Barta's rule for the spin-1/2 XXZ model on a graph of six sites and ten bonds

The bonds ⟨ij⟩ are 1–2, 1–3, 1–4, 2–4, 2–5, 2–6, 3–4, 3–5, 3–6, 4–6. H = Σ J [SᵢˣSⱼˣ + SᵢʸSⱼʸ + Δ SᵢᶻSⱼᶻ], in the sector whose total Sᶻ is N below its maximum. Does Barta's rule, that E₀ ≥ min Hψ/ψ for positive ψ, apply to the lowest level E₀ of the sector named? Enclose that level.
  (a) N = 3; J = 4; Δ = 1/2; even under the site swap (1 6)(2 3), even under the site swap (1 6) and odd under ↑ ↔ ↓
  (b) N = 3; J = 4; Δ = −1/2; even under the site swap (1 6)(2 3), even under the site swap (1 6) and odd under ↑ ↔ ↓
  (c) N = 3; J = 8 on 1–2, 1–3, 2–6, 3–6 and 4 elsewhere; Δ = 1; even under the site swap (1 6)(2 3), even under the site swap (1 6) and odd under ↑ ↔ ↓
  (d) N = 3; J = 4; Δ = 1; even under the site swap (1 6)(2 3), even under the site swap (1 6) and odd under ↑ ↔ ↓

Bounds are rounded outwards (lower ones down, upper ones up). Percentages come from the rounded numbers as printed.

(a) The amplitudes (with their weights) are ψ₁ on ↓↓↓↑↑↑ (4), ψ₂ on ↓↓↑↓↑↑ (8), ψ₃ on ↓↓↑↑↑↓ (4), ψ₄ on ↓↑↑↓↑↓ (2), ψ₅ on ↓↑↑↑↓↓ (2). The weight w counts the configurations that share an amplitude, up to a sign. H is symmetric for the squared norm Σ wψ², and ⟨H⟩ = Σ wψ(Hψ)/Σ wψ². Now
  (Hψ)₁ = −2ψ₁ + 4ψ₃ − 2ψ₅
  (Hψ)₂ = 2ψ₃ + 2ψ₄ − 2ψ₅
  (Hψ)₃ = 4ψ₁ + 4ψ₂ − ψ₃ + 2ψ₄ + 2ψ₅
  (Hψ)₄ = 8ψ₂ + 4ψ₃ − ψ₄
  (Hψ)₅ = −4ψ₁ − 8ψ₂ + 4ψ₃ − 3ψ₅
The rule needs every off-diagonal element of H to be negative or zero. Around ψ₃ → ψ₂ → ψ₄ → ψ₃ the elements are 4, 2, 4. An odd number are positive, and changing the signs of amplitudes keeps the elements' product. So they cannot all be made negative, and the rule does not apply.

For an upper bound, ψ = (5, 3, −6, 0, 10) has Hψ = (−54, −32, 58, 0, −98) and ⟨H⟩ = (−1080 − 768 − 1392 − 1960)/(100 + 72 + 144 + 200) = −1300/129 ≤ −10.0775. Yet (1, 1, 3, 1, 1) goes to (8, 6, 9, 19, −3), from which the rule would give the false E₀ ≥ −3.

Making every off-diagonal element negative can only lower E₀, as replacing ψ by |ψ| shows, and then the rule holds. That matrix maps (6, 5, 8, 7, 12) to (−68, −54, −90, −79, −132), so E₀ ≥ −34/3 ≥ −11.3334. Completing squares keeps the signs:
  ⟨ψ|H + 11|ψ⟩ = (4/5)(4ψ₂ + 2ψ₃ + 5ψ₄)² + (4/9)(9ψ₁ + 4ψ₃ − 2ψ₅)² + (1/18)(−18ψ₂ + 13ψ₃ + 16ψ₅)² + (1/2030)(226ψ₂ + 203ψ₃)² + (6504/203)ψ₂² ≥ 0,
so E₀ ≥ −11.

Hence −11 ≤ E₀ ≤ −10.0775, a gap of 13% of the trial energy's depth below the best unsymmetrized configuration (at −3). Numerically (uncertified) E₀ ≈ −10.0951, so the lower bound has 98% of the slack.

(b) Now
  (Hψ)₁ = 2ψ₁ + 4ψ₃ − 2ψ₅
  (Hψ)₂ = 2ψ₃ + 2ψ₄ − 2ψ₅
  (Hψ)₃ = 4ψ₁ + 4ψ₂ + ψ₃ + 2ψ₄ + 2ψ₅
  (Hψ)₄ = 8ψ₂ + 4ψ₃ + ψ₄
  (Hψ)₅ = −4ψ₁ − 8ψ₂ + 4ψ₃ + 3ψ₅
Around ψ₃ → ψ₂ → ψ₄ → ψ₃ the elements are 4, 2, 4, so again the rule does not apply.

For an upper bound, ψ = (3, 3, −4, −1, 5) has Hψ = (−20, −20, 28, 7, −37) and ⟨H⟩ = (−240 − 480 − 448 − 14 − 370)/(36 + 72 + 64 + 2 + 50) = −97/14 ≤ −6.9285. Yet (1, 1, 3, 1, 1) goes to (12, 6, 15, 21, 3), from which the rule would give the false E₀ ≥ 3.

With its off-diagonal elements made negative, H maps (7, 8, 11, 11, 12) to (−54, −68, −95, −97, −100), so E₀ ≥ −97/11 ≥ −8.8182. Better,
  ⟨ψ|H + 7|ψ⟩ = 4(2ψ₂ + ψ₃ + 2ψ₄)² + (8/5)(5ψ₂ + ψ₃ − 2ψ₅)² + (4/9)(9ψ₁ + 4ψ₃ − 2ψ₅)² + (4/5985)(166ψ₃ + 133ψ₅)² + (116/133)ψ₃² ≥ 0,
so E₀ ≥ −7.

Hence −7 ≤ E₀ ≤ −6.9285, a gap of 1.0% of the trial energy's depth below the best unsymmetrized configuration (at 0). Numerically E₀ ≈ −6.9351, so the lower bound has 91% of the slack.

(c) Now
  (Hψ)₁ = −4ψ₁ + 8ψ₃ − 2ψ₅
  (Hψ)₂ = 2ψ₃ + 4ψ₄ − 4ψ₅
  (Hψ)₃ = 8ψ₁ + 4ψ₂ − 2ψ₃ + 2ψ₄ + 2ψ₅
  (Hψ)₄ = 16ψ₂ + 4ψ₃ − 6ψ₄
  (Hψ)₅ = −4ψ₁ − 16ψ₂ + 4ψ₃ − 10ψ₅
Around ψ₃ → ψ₂ → ψ₄ → ψ₃ the elements are 4, 4, 4, so again the rule does not apply.

For an upper bound, ψ = (1, 1, −1, −1, 3) has Hψ = (−18, −18, 18, 18, −54) and ⟨H⟩ = (−72 − 144 − 72 − 36 − 324)/(4 + 8 + 4 + 2 + 18) = −18. Yet (1, 1, 3, 1, 3) goes to (14, −2, 14, 22, −38), from which the rule would give the false E₀ ≥ −38/3.

With its off-diagonal elements made negative, H maps (3, 3, 4, 5, 8) to (−60, −60, −70, −94, −156), so E₀ ≥ −20. Better,
  ⟨ψ|H + 18|ψ⟩ = (8/3)(4ψ₂ + ψ₃ + 3ψ₄)² + (8/7)(7ψ₁ + 4ψ₃ − ψ₅)² + (8/91)(−28ψ₂ + 11ψ₃ + 13ψ₅)² + (1264/39)(ψ₂ + ψ₃)² ≥ 0,
so E₀ ≥ −18. The bounds meet, so E₀ = −18.

(d) Now
  (Hψ)₁ = −4ψ₁ + 4ψ₃ − 2ψ₅
  (Hψ)₂ = 2ψ₃ + 2ψ₄ − 2ψ₅
  (Hψ)₃ = 4ψ₁ + 4ψ₂ − 2ψ₃ + 2ψ₄ + 2ψ₅
  (Hψ)₄ = 8ψ₂ + 4ψ₃ − 2ψ₄
  (Hψ)₅ = −4ψ₁ − 8ψ₂ + 4ψ₃ − 6ψ₅
Around ψ₃ → ψ₂ → ψ₄ → ψ₃ the elements are 4, 2, 4, so again the rule does not apply.

For an upper bound, ψ = (2, 1, −2, 0, 4) has Hψ = (−24, −12, 24, 0, −48) and ⟨H⟩ = (−192 − 96 − 192 − 384)/(16 + 8 + 16 + 32) = −12. Yet (1, 1, 3, 1, 1) goes to (6, 6, 6, 18, −6), from which the rule would give the false E₀ ≥ −6.

With its off-diagonal elements made negative, H maps (6, 4, 7, 6, 12) to (−76, −50, −90, −72, −156), so E₀ ≥ −13. Better,
  ⟨ψ|H + 12|ψ⟩ = 2(4ψ₁ + 2ψ₃ − ψ₅)² + (4/5)(4ψ₂ + 2ψ₃ + 5ψ₄)² + (2/5)(−8ψ₂ + 6ψ₃ + 5ψ₅)² + (72/5)(2ψ₂ + ψ₃)² ≥ 0,
so E₀ ≥ −12. The bounds meet, so E₀ = −12.